Order of two Bloch levels at k = (1, 0, 0) in a base-centred orthorhombic lattice with space group Ccc2

A particle in the infinite continuum has H = −∇² + V, with

V = −2.5 C₁ − 3 C₂ − 2.5 C₃
C₁ = sin x sin y cos z
C₂ = sin x sin y sin z
C₃ = cos x cos y cos 2z

The coordinates are the phases bᵢ·r of the conventional cell's reciprocal basis, so ∇² = ∂x² + 1.5∂y² + 2∂z², with energies in units of ħ²b₁²/2m. Reciprocal vectors G = (h, j, l) have integer entries with h + j even, and |G|² = h² + 1.5j² + 2l².

At Bloch vector k = (1, 0, 0), sector A is even under (x, y, z) → (−x, y, z + π) and (x, −y, z + π). Sector B is even under (x, −y, z + π), and odd under (−x, y, z + π). Bound their lowest levels, E_A and E_B, and Δ = E_B − E_A.

Bounds are rounded outwards (lower ones down, upper ones up). Percentages, and bounds on Δ for this V, come from the printed numbers.

Term by term V ≥ −(2.5×1 + 3×1 + 2.5×1) = −8, and subdividing the cell proves V ≥ v = −3.91.

Sector A has symmetrized waves of kinetic energy 1, 1.5, 5.5, …, of which twelve are needed.

function | kinetic energy t | mean square
f₁ = cos x | 1 | 1/2
f₂ = cos x cos 2y | 7 | 1/4
f₃ = sin 2x sin y cos z | 7.5 | 1/8
f₄ = sin 2x sin y sin z | 7.5 | 1/8
f₅ = sin x sin 2y cos z | 9 | 1/8
f₆ = sin x sin 2y sin z | 9 | 1/8
f₇ = cos y cos 2z | 9.5 | 1/4
f₈ = cos 2x cos y cos 2z | 13.5 | 1/8
f₉ = sin x sin 2y cos 3z | 25 | 1/8
f₁₀ = sin x sin 2y sin 3z | 25 | 1/8
f₁₁ = cos x cos 4z | 33 | 1/4
f₁₂ = cos x cos 2y cos 4z | 39 | 1/8

C₁f₁ = (1/2) f₃
C₂f₁ = (1/2) f₄
C₃f₁ = (1/2) f₇ + (1/2) f₈
Vf₁ = −1.25 f₃ − 1.5 f₄ − 1.25 f₇ − 1.25 f₈
C₁f₇ = (1/4) f₅ + (1/4) f₉
C₂f₇ = −(1/4) f₆ + (1/4) f₁₀
C₃f₇ = (1/4) f₁ + (1/4) f₂ + (1/4) f₁₁ + (1/4) f₁₂
Vf₇ = −0.625 f₁ − 0.625 f₂ − 0.625 f₅ + 0.75 f₆ − 0.625 f₉ − 0.75 f₁₀ − 0.625 f₁₁ − 0.625 f₁₂

So f₁ has energy θ = 1, and squared couplings (after normalization) w₃ = 1.25²/4 = 0.390625, w₄ = 1.5²/4 = 0.5625, w₇ = 1.25²/2 = 0.78125 and w₈ = 1.25²/4 = 0.390625. Orthogonal to f₁ and f₇, H ≥ t + v ≥ 1.5 − 3.91 = −2.41. So E = −2.42 is a lower bound if the Schur complement of H − E on f₁ and f₇ is nonnegative. Each other function lowers that by at most the product of its couplings over t + v − E, which leaves 1/2 × [[a, b], [b, c]], with
a = 3.42 − 0.953125/6.01 − 0.390625/12.01 ≥ 3.228
c = 5.96 − 0.1953125/5.51 − (61/256)/7.51 − (61/256)/23.51 − 0.1953125/31.51 − (25/256)/37.51 ≥ 5.873
b = −0.625
As a > 0 and ac ≥ b², E_A ≥ −2.42. From above, f₁ + u f₇ has energy (1 − 1.25 u + 4.75 u²)/(1 + 0.5 u²), and u = 0.15 gives E_A ≤ 0.91.

Sector B starts at t = 1, 3.5, 3.5, …, of which 13 are needed.

function | t | mean square
g₁ = sin x | 1 | 1/2
g₂ = sin y sin z | 3.5 | 1/4
g₃ = sin y cos z | 3.5 | 1/4
g₄ = sin x cos 2y | 7 | 1/4
g₅ = cos 2x sin y sin z | 7.5 | 1/8
g₆ = cos 2x sin y cos z | 7.5 | 1/8
g₇ = cos x sin 2y sin z | 9 | 1/8
g₈ = sin x sin 2z | 9 | 1/4
g₉ = sin x cos 2z | 9 | 1/4
g₁₀ = sin 2x cos y cos 2z | 13.5 | 1/8
g₁₁ = sin x cos 2y sin 2z | 15 | 1/8
g₁₂ = sin x cos 2y cos 2z | 15 | 1/8
g₁₃ = cos x sin 2y sin 3z | 25 | 1/8

C₁g₁ = (1/2) g₃ − (1/2) g₆
C₂g₁ = (1/2) g₂ − (1/2) g₅
C₃g₁ = (1/2) g₁₀
Vg₁ = −1.5 g₂ − 1.25 g₃ + 1.5 g₅ + 1.25 g₆ − 1.25 g₁₀
C₁g₂ = (1/4) g₈ − (1/4) g₁₁
C₂g₂ = (1/4) g₁ − (1/4) g₄ − (1/4) g₉ + (1/4) g₁₂
C₃g₂ = −(1/4) g₇ + (1/4) g₁₃
Vg₂ = −0.75 g₁ + 0.75 g₄ + 0.625 g₇ − 0.625 g₈ + 0.75 g₉ + 0.625 g₁₁ − 0.75 g₁₂ − 0.625 g₁₃

Here θ = 1, and w₂ = 1.5²/2 = 1.125, w₃ = 1.25²/2 = 0.78125, w₅ = 1.5²/4 = 0.5625, w₆ = 1.25²/4 = 0.390625 and w₁₀ = 1.25²/4 = 0.390625. Keeping g₁ and g₂, with E = −0.96 below 3.5 − 3.91:
a = 1.96 − 0.78125/0.55 − 0.953125/4.55 − 0.390625/10.55 ≥ 0.293
c = 2.23 − 0.28125/4.05 − (147/256)/6.05 − (61/256)/12.05 − (25/256)/22.05 ≥ 2.041
b = −0.75
As a > 0 and ac ≥ b², E_B ≥ −0.96. From above, g₁ + u g₂ has energy (1 − 1.5 u + 1.75 u²)/(1 + 0.5 u²), and u = 0.52 gives E_B ≤ 0.62.

So far −1.87 ≤ Δ ≤ 3.04, which leaves the order open. Now let P project on a sector's n functions of least kinetic energy, listed above or not. Ritz's upper bound ignores the rest. Schur's lower bound keeps the couplings to them, but lowers V to −3.91 among them. Aronszajn's lowers W = V + 3.91 ≥ 0 to WP(PWP)⁻¹PW, and also bounds the second level, which Temple's inequality needs.

sector | n | Ritz (upper) | Schur | Aronszajn | Temple | (upper − best lower)/splitting | time
A | 1 | 1.00 | −2.42 | −2.42 | no bound | 618% | 4 ms
A | 3 | 1.00 | 0.49 | 0.54 | −25.81 | 83% | 4 ms
A | 11 | 0.86 | 0.65 | 0.66 | −2.17 | 36% | 5 ms
A | 25 | 0.7332 | 0.7318 | 0.7318 | 0.6730 | 0.25% | 7 ms
A | 60 | 0.73217 | 0.73203 | 0.73203 | 0.72342 | 0.025% | 16 ms
A | 139 | 0.73204862 | 0.73204827 | 0.73204827 | 0.73200517 | 6.3×10⁻⁵% | 49 ms
B | 1 | 1.00 | −1.33 | −0.94 | no bound | 350% | 4 ms
B | 3 | 0.39 | 0.02 | 0.07 | −0.93 | 58% | 6 ms
B | 7 | 0.244 | 0.140 | 0.152 | −0.022 | 17% | 6 ms
B | 17 | 0.1816 | 0.1775 | 0.1776 | 0.1590 | 0.72% | 4 ms
B | 39 | 0.17851 | 0.17822 | 0.17823 | 0.17597 | 0.051% | 9 ms
B | 86 | 0.1782630 | 0.1782568 | 0.1782569 | 0.1781730 | 0.0011% | 23 ms

Hence −0.55379172 ≤ Δ ≤ −0.55378527, and B is lower. Among all the levels at this k (uncertified), E_A is band 3 and E_B is band 1.

First-order perturbation theory gives Δ = 0, missing the splitting. Second order gives 1 − 0.953125/6.5 − 0.78125/8.5 − 0.390625/12.5 ≈ 0.7302 for A, which is provably too low, by about 0.33% of |Δ|. For B it gives 1 − 1.90625/2.5 − 0.953125/6.5 − 0.390625/12.5 ≈ 0.0596, which is provably too low, by about 21% of |Δ|.

By Hellmann–Feynman, ⟨C⟩ is a level's slope in that term's amplitude. Every term has mean 0 in f₁ and g₁. The means in the converged states are uncertified, and the last column is proved.

term | mean in state A | in state B | Δ without the term
C₁ | 0.05 | 0.23 | [−0.312, −0.311]
C₂ | 0.06 | 0.28 | [−0.197, −0.196]
C₃ | 0.09 | 0.02 | [−0.646, −0.645]